One electron in F₃C³²⁺, with neighbouring nuclei 0.5 bohr apart

Nuclei of charges 6, 9, 9 and 9 are fixed at the corners of a regular tetrahedron of edge 0.5 bohr. In atomic units and in the continuum, an electron has h = −∇²/2 − Σ Zₖ/rₖ. Bound its lowest level E.

Final and intermediate bounds are rounded outwards (lower ones down, upper ones up). Gaps come from the printed bounds.

1. The united atom. With kinetic shares 2/11, 3/11, 3/11, 3/11, h is an average of atoms of charge 33, so E ≥ −33²/2 = −544.5.

2. One function on each nucleus. With K = (κ² − ∇²)/2, each 1/rₖ is K/κ on e^(−κrₖ) and at most K/(2κ) on its K-orthogonal complement (Coulomb Sturmians). In K's inner product their normalized overlap is S = (1 + κd)e^(−κd) at distance d. So h's nth level is at least −κ²/2 if Σ Zₖ + λₙ ≤ 2κ, where λₙ is the nth largest eigenvalue of SₖₗZₗ.
At κ = 21.1, S is at most 0.0004 (d = 0.5), and λ₁ is at most the largest row sum with the weights 0.01, 1, 1, 1:
nucleus 1: 6 + (27·0.0004)/0.01 = 7.08
nuclei 2, 3 and 4: 9 + 18.06·0.0004 ≤ 9.008
As 33 + 9.008 ≤ 2·21.1, E ≥ −21.1²/2 ≥ −222.61.

3. A ball around each nucleus. For any vector field F, −∇² ≥ div F − F². Take F outward, of size Z(1 − x²) with x = r/a, in disjoint balls of radius a, and zero outside. In a ball that leaves the potential −W, with W ≤ Z²(1 − x²)²/2 + 2Zx/a + Σ Zₖ/(dₖ − ax), summed over the other nuclei at distances dₖ. That sum is convex, so it lies below its chord. The resulting quartic is convex for x ≥ 0.6, and below that x² − x⁴/2 ≥ 0.82x². Outside the balls the attraction is harmonic, so it peaks on a surface, where it's below W. Hence E ≥ −max W.
Nucleus 1, a = 0.25: the chord runs from 27/0.5 = 54 to 27/0.25 = 108, so
W ≤ 72 + 102x − 36x² + 18x⁴ ≤ max(72 + 0.6·102 − 0.36·29.52, 156) = 156.
Nuclei 2, 3 and 4, a = 0.25: the chord runs from 24/0.5 = 48 to 24/0.25 = 96, so
W ≤ 88.5 + 120x − 81x² + 81x⁴/2 ≤ max(88.5 + 0.6·120 − 0.36·66.42, 168) = 168.
So E ≥ −168.

4. A trial state. Put e^(−s) at nucleus 2, with s = 9r. Its kinetic energy is (1/2)·9², and its potential is 9·v(s), with v = 1/s − (1/s + 1)e^(−2s).
Charge 9 at the centre: v = 1.
Charge 24 at distance 0.5: s = 4.5 and v ≥ 0.22207.
So E ≤ (1/2)·9² − 9·(9 + 24·0.22207) ≤ −88.46.

Result: −168 ≤ E ≤ −88.46. Relative to the trial state's total binding, 88.46, the gaps are 516% (united atom), 152% (Sturmians) and 89.9% (balls). A Gaussian basis gives −95.82 (uncertified), 72.18 above the lower bound and 7.36 below the upper. The nuclei repel by 405/0.5 = 810, so the total is at least 642, above the −81/2 of separated nuclei.

Second case. Nuclei of charges 6, 9, 9 and 9 are fixed at the corners of a regular tetrahedron of edge 0.8 bohr.

1. The united atom. As in the last case.

2. A ball around each nucleus.
Nucleus 1, a = 0.4: the chord runs from 27/0.8 = 33.75 to 27/0.4 = 67.5, so
W ≤ 51.75 + 63.75x − 36x² + 18x⁴ ≤ max(51.75 + 0.6·63.75 − 0.36·29.52, 97.5) = 97.5.
Nuclei 2, 3 and 4, a = 0.4: the chord runs from 24/0.8 = 30 to 24/0.4 = 60, so
W ≤ 70.5 + 75x − 81x² + 81x⁴/2 ≤ max(70.5 + 75²/(4·66.42), 105) = 105.
So E ≥ −105.

3. A trial state. Put e^(−s) at nucleus 2, with s = 9r. Its kinetic energy is (1/2)·9², and its potential is 9·v(s), with v = 1/s − (1/s + 1)e^(−2s).
Charge 9 at the centre: v = 1.
Charge 24 at distance 0.8: s = 7.2 and v ≥ 0.13888.
So E ≤ (1/2)·9² − 9·(9 + 24·0.13888) ≤ −70.49.

Result: −105 ≤ E ≤ −70.49. Relative to the trial state's total binding, 70.49, the gaps are 672% (united atom) and 49.0% (balls). A Gaussian basis gives −71.67 (uncertified). The nuclei repel by 405/0.8 = 506.25, so the total is at least 401.25, above the −81/2 of separated nuclei.

Third case. Nuclei of charges 6, 9, 9 and 9 are fixed at the corners of a regular tetrahedron of edge 3 bohr.

1. The united atom. As in the last case.

2. A ball around each nucleus.
Nucleus 1, a = 1.5: the chord runs from 27/3 = 9 to 27/1.5 = 18, so
W ≤ 27 + 17x − 36x² + 18x⁴ ≤ max(27 + 17²/(4·29.52), 26) ≤ 29.45.
Nuclei 2, 3 and 4, a = 1.5: the chord runs from 24/3 = 8 to 24/1.5 = 16, so
W ≤ 48.5 + 20x − 81x² + 81x⁴/2 ≤ max(48.5 + 20²/(4·66.42), 28) ≤ 50.01.
So E ≥ −50.01.

3. A trial state. Put e^(−s) at nucleus 2, with s = 9r. Its kinetic energy is (1/2)·9², and its potential is 9·v(s), with v = 1/s − (1/s + 1)e^(−2s).
Charge 9 at the centre: v = 1.
Charge 24 at distance 3: s = 27 and v ≥ 0.037037.
So E ≤ (1/2)·9² − 9·(9 + 24·0.037037) ≤ −48.49.

Result: −50.01 ≤ E ≤ −48.49. Relative to the trial state's total binding, 48.49, the gaps are 1023% (united atom) and 3.1% (balls). The nuclei repel by 405/3 = 135, so the total is at least 84.99, above the −81/2 of separated nuclei.